Density-matrix conditions for a seven-site cluster with 12 bonds in the attractive Hubbard model

The seven sites have one orbital each, and the 12 bonds are 1–2–3–4–5–6, 1–4, 1–5, 2–6, 3–5, 4–6, 4–7 and 5–7. The Hamiltonian is H = −t Σ hᵢⱼ + U Σ nᵢ↑nᵢ↓, where hᵢⱼ = Σσ (c†ᵢσ cⱼσ + h.c.) hops along a bond. Here t = 1 and U = −2, so energies are in units of t.

We bound E₀, the lowest energy of this finite lattice model with four electrons and any spin, by minimizing ⟨H⟩ under conditions that every two-electron density matrix obeys. The dual solutions are verified in interval arithmetic.

Bounds are rounded outwards (lower ones down, upper ones up). Gaps, gains and their percentages come from the printed numbers, and those marked ≤ are rounded up.

The one-electron levels are −3.659, −0.882, 0 (twice), 0.640, 1 and 2.902, so four free electrons close a shell below a gap of 0.882. The best determinant found gives E₀ ≤ −10.5851 and a Lanczos vector of spin 0 over 441 determinants gives E₀ ≤ −10.7941, a correlation energy of 0.2090.

Averaged over spin rotations and the 12 permutations of the sites that preserve H, the one- and two-electron density matrices have 159 distinct entries, which fix ⟨H⟩ and are tied by ⟨Σnᵢ⟩ = 4 and ⟨c†c(Σnᵢ − 4)⟩ = 0. Condition D asks for ⟨A†A⟩ ≥ 0 for every combination A of products cc, which gives blocks of 28 singlet and 21 triplet pairs. Alone, it lets all 6 electron pairs take the ground state of two electrons with the one-body terms divided by 3. That energy is at least −3.1066 for a singlet and −1.5140 for a triplet, so E₀ ≥ 6×(−3.1066) = −18.6396. This puts 3.50 electrons in one orbital.

Q does the same for c†c†, and G for c†c less a constant, with 49 charge and 49 spin operators. T1 and T2 ask for ⟨A†A + AA†⟩ ≥ 0 with A made of ccc or of c†cc, in which three-electron terms cancel; T2 has 343 spin-½ and 147 spin-3/2 operators. Symmetry splits the blocks further.

conditions | largest block | seconds | E₀ ≥ | gap/correlation energy
DQ | 17 | 0.05 | −15.518 | 2260%
DG | 27 | 0.09 | −10.8212 | 13%
DQG | 27 | 0.1 | −10.8156 | 10%
DQG + T1 | 50 | 0.2 | −10.8132 | 9.1%
DQG + T2 terms within a bond | 38 | 0.1 | −10.8152 | 10%
DQG + T2 terms on any two sites | 71 | 0.2 | −10.8094 | 7.3%
DQG + T1 + T2 | 155 | 1.9 | −10.7951 | 0.48%

The optima found violate the missing conditions by these lowest eigenvalues, for A with a unit vector of coefficients over distinct products of spin orbitals.

optimum | Q (singlet, triplet) | G (charge, spin) | T1 (spin ½, 3/2) | T2 (spin ½, 3/2)
D | −0.86, −0.86 | −0.61, −3.5 | −0.91, −0.91 | −3.5, −3.5
DQ | imposed | −0.73, −1.5 | −0.25, −0.25 | −1.5, −1.5
DG | −0.013, ≥ 0 | imposed | −0.014, ≥ 0 | −0.020, −0.0039
DQG | imposed | imposed | −0.0041, ≥ 0 | −0.0095, −0.0026
DQG + T1 | imposed | imposed | imposed | −0.0039, −0.0023

A most violated T2 operator at the DQG optimum has 2%, 46% and 52% of its weight on one, two and three sites. Of the 0.0205 that T1 and T2 gain together, T1 alone brings 12% and T2 within bonds 2%. Taking one block out of DQG lowers its unrounded bound by 4.423 for G's spin block, 0.006 for D's singlets, 0.006 for Q's singlets, 0.006 for G's charge block and 0.003 for D's triplets, and by under 0.001 for Q's triplets. Some of the uncertified optimal moments compare with the symmetry-averaged trial state's as follows.

moment | DQ | DQG | all five | trial state
⟨n₁⟩ | 0.554 | 0.275 | 0.274 | 0.273
⟨n₂⟩ | 0.468 | 1.276 | 1.282 | 1.284
⟨n₄⟩ | 0.680 | 0.624 | 0.623 | 0.623
⟨n₇⟩ | 0.510 | 0.652 | 0.650 | 0.650
⟨n₁↑n₁↓⟩ | 0.750 | 0.038 | 0.035 | 0.035
⟨n₂↑n₂↓⟩ | 0.642 | 0.476 | 0.477 | 0.478
⟨n₄↑n₄↓⟩ | 0.884 | 0.137 | 0.132 | 0.131
⟨n₇↑n₇↓⟩ | 0.717 | 0.178 | 0.175 | 0.175
⟨h₁₂⟩ | 0.287 | 0.837 | 0.841 | 0.841
⟨h₁₄⟩ | 0.443 | 0.504 | 0.503 | 0.503
⟨h₄₅⟩ | 0.543 | 1.208 | 1.214 | 1.214
⟨h₄₇⟩ | 0.349 | 0.992 | 0.998 | 0.998
⟨S₁·S₂⟩ | −0.022 | −0.057 | −0.058 | −0.058
⟨S₁·S₄⟩ | −0.042 | −0.022 | −0.023 | −0.023
⟨S₄·S₅⟩ | −0.043 | −0.110 | −0.114 | −0.115
⟨S₄·S₇⟩ | −0.026 | −0.076 | −0.078 | −0.078
natural occupation 1 | 1.503 | 1.974 | 1.978 | 1.978
natural occupation 2 | 0.497 | 1.897 | 1.903 | 1.905
natural occupation 3 | 0.497 | 0.074 | 0.071 | 0.071
natural occupation 4 | 0.497 | 0.020 | 0.016 | 0.016

As the electron number N varies, the first three rungs give these lower bounds.

N | best determinant | trial spin | E₀ ≤ | DQ | DG | DQG | last gap/correlation energy
2 | −7.67516 | 0 | −7.74718 | −7.74719 | −7.74719 | −7.74719 | ≤0.02%
3 | −8.767 | 1/2 | −8.875 | −10.667 | −8.931 | −8.928 | 49%
4 | −10.5851 | 0 | −10.7941 | −15.518 | −10.8212 | −10.8156 | 10%
5 | −10.903 | 1/2 | −11.165 | −22.564 | −11.676 | −11.663 | 190%
6 | −12.259 | 0 | −12.762 | −31.610 | −12.846 | −12.820 | 12%